Hydrogen in a lens-shaped cavity and an electric field

Hard paraboloids keep an electron to r + z < 3 and r − z < 4, with H = −½∇² − 1/r + 0.2z, in atomic units. Enclose E, the lowest level with L_z = 1, in the 3D continuum.

Bounds are rounded outwards (lower ones down, upper ones up), as are the least and greatest ratios before they are added. Gaps come from the printed numbers.

The cavity runs from z = −2 to 1.5, so the free atom gives E ≥ −0.125 − 0.4.

With ξ = r + z, η = r − z and ψ = (x + iy) f(ξ)g(η), r(H − ε)ψ/ψ = α(ξ) + β(η) − 1, where
  αf = −ξf″ − 2f′ + (0.05ξ² − ½εξ)f,
  βg = −ηg″ − 2g′ + (−0.05η² − ½εη)g.
For positive f and g that vanish at the wall, min α + min β ≥ 1 proves E ≥ ε, and max α + max β ≤ 1 proves E ≤ ε, since (H − ε)ψ/ψ then has one sign (Barta). Put ξ = 3t in f and η = 4t in g, with derivatives in t from now on. When a quotient's numerator and denominator are expanded in t^j(1 − t)^(n − j), it is a weighted mean of the ratios of their coefficients.

At ε = 0.83:
  αf = −(1/3)t f″ − (2/3)f′ − (1.245t − 0.45t²)f, and a finite α needs f″(1) = −2f′(1),
  f = (1 − t)(23 − 7t − 7t² + 3t³) = 23 − 30t + 10t³ − 3t⁴,
  α = (20 − 8.635t − 0.935t² + 5.565t³ − 6.885t⁴ + 1.35t⁵)/(23 − 7t − 7t² + 3t³),
  with ratios 20/23 ≈ 0.8696, 91.365/108 ≈ 0.8460, 164.525/195 ≈ 0.8437, 150.95/170 ≈ 0.8879, 66.9/72 ≈ 0.9292, 10.46/12 ≈ 0.8717.
  βg = −0.25t g″ − 0.5g′ − (1.66t + 0.8t²)g, and a finite β needs g″(1) = −2g′(1),
  g = (1 − t)(13 + 8t − 4t² − 7t³ + t⁴ + t⁵) = 13 − 5t − 12t² − 3t³ + 8t⁴ − t⁶,
  β = (2.5 − 1.08t + 5.82t² − 10.26t³ + 4.32t⁴ + 3.94t⁵ − 2.46t⁶ − 0.8t⁷)/(13 + 8t − 4t² − 7t³ + t⁴ + t⁵),
  with ratios 2.5/13 ≈ 0.1923, 16.42/99 ≈ 0.1659, 51.84/317 ≈ 0.1635, 90.14/548 ≈ 0.1645, 87.38/548 ≈ 0.1595, 49.84/315 ≈ 0.1582, 17.46/96 ≈ 0.1819, 1.98/12 ≈ 0.1650.
Since 0.843 + 0.158 > 1, E ≥ 0.83.

At ε = 1:
  6αf = −2t f″ − 4f′ − (9t − 2.7t²)f,
  f = (1 − t)(11 − 2t − 5t² + 2t³) = 11 − 13t − 3t² + 7t³ − 2t⁴,
  α = (52 − 11t − 32.3t² + 39.6t³ − 31.5t⁴ + 5.4t⁵)/[6(11 − 2t − 5t² + 2t³)],
  with ratios 52/66 ≈ 0.788, 249/318 ≈ 0.783, 443.7/582 ≈ 0.762, 396.7/510 ≈ 0.778, 166.8/216 ≈ 0.772, 22.2/36 ≈ 0.617.
  βg = −0.25t g″ − 0.5g′ − (2t + 0.8t²)g,
  g = (1 − t)(1 + t − t²) = 1 − 2t² + t³,
  β = (t − 2.8t² + 1.2t³ + 0.8t⁴)/(1 + t − t²),
  with ratios 0/1 ≈ 0.000, 1/5 ≈ 0.200, 0.2/8 ≈ 0.025, −1.4/5 ≈ −0.280, 0.2/1 ≈ 0.200.
Since 0.79 + 0.20 < 1, E ≤ 1.

Polynomials fitted to flatten α and β do better, and are checked exactly. Numerical solutions guide the fits and each ε. The ranges are taken at ε ≈ E, and gaps are relative to the rise 0.978 above the free level. Degree 2 gave no enclosure.
degree | range of α | range of β | lower | upper | relative gap | seconds
3 | 0.27 | 0.23 | 0.73 | 1.16 | 0.44 | 0.1
4 | 0.035 | 0.16 | 0.77 | 0.94 | 0.17 | 0.1
6 | 5.8e-4 | 0.0027 | 0.8517 | 0.8543 | 0.0027 | 0.1
8 | 3.8e-6 | 1.3e-5 | 0.852963 | 0.852976 | 1.3e-5 | 0.1
11 | 1.5e-9 | 3.0e-8 | 0.852969374 | 0.852969399 | 2.6e-8 | 0.2
α and β approach the separation constants 0.8521 and 0.1479 (uncertified).

Varying the coefficient of z:
coefficient of z | lower | upper
−0.2 | 0.96590 | 0.96591
0 | 0.91445 | 0.91446
0.2 | 0.85296 | 0.85297
0.4 | 0.78157 | 0.78158
E is concave in that coefficient, so at 0.2 the chords give −0.357 ≤ ⟨z⟩ ≤ −0.307.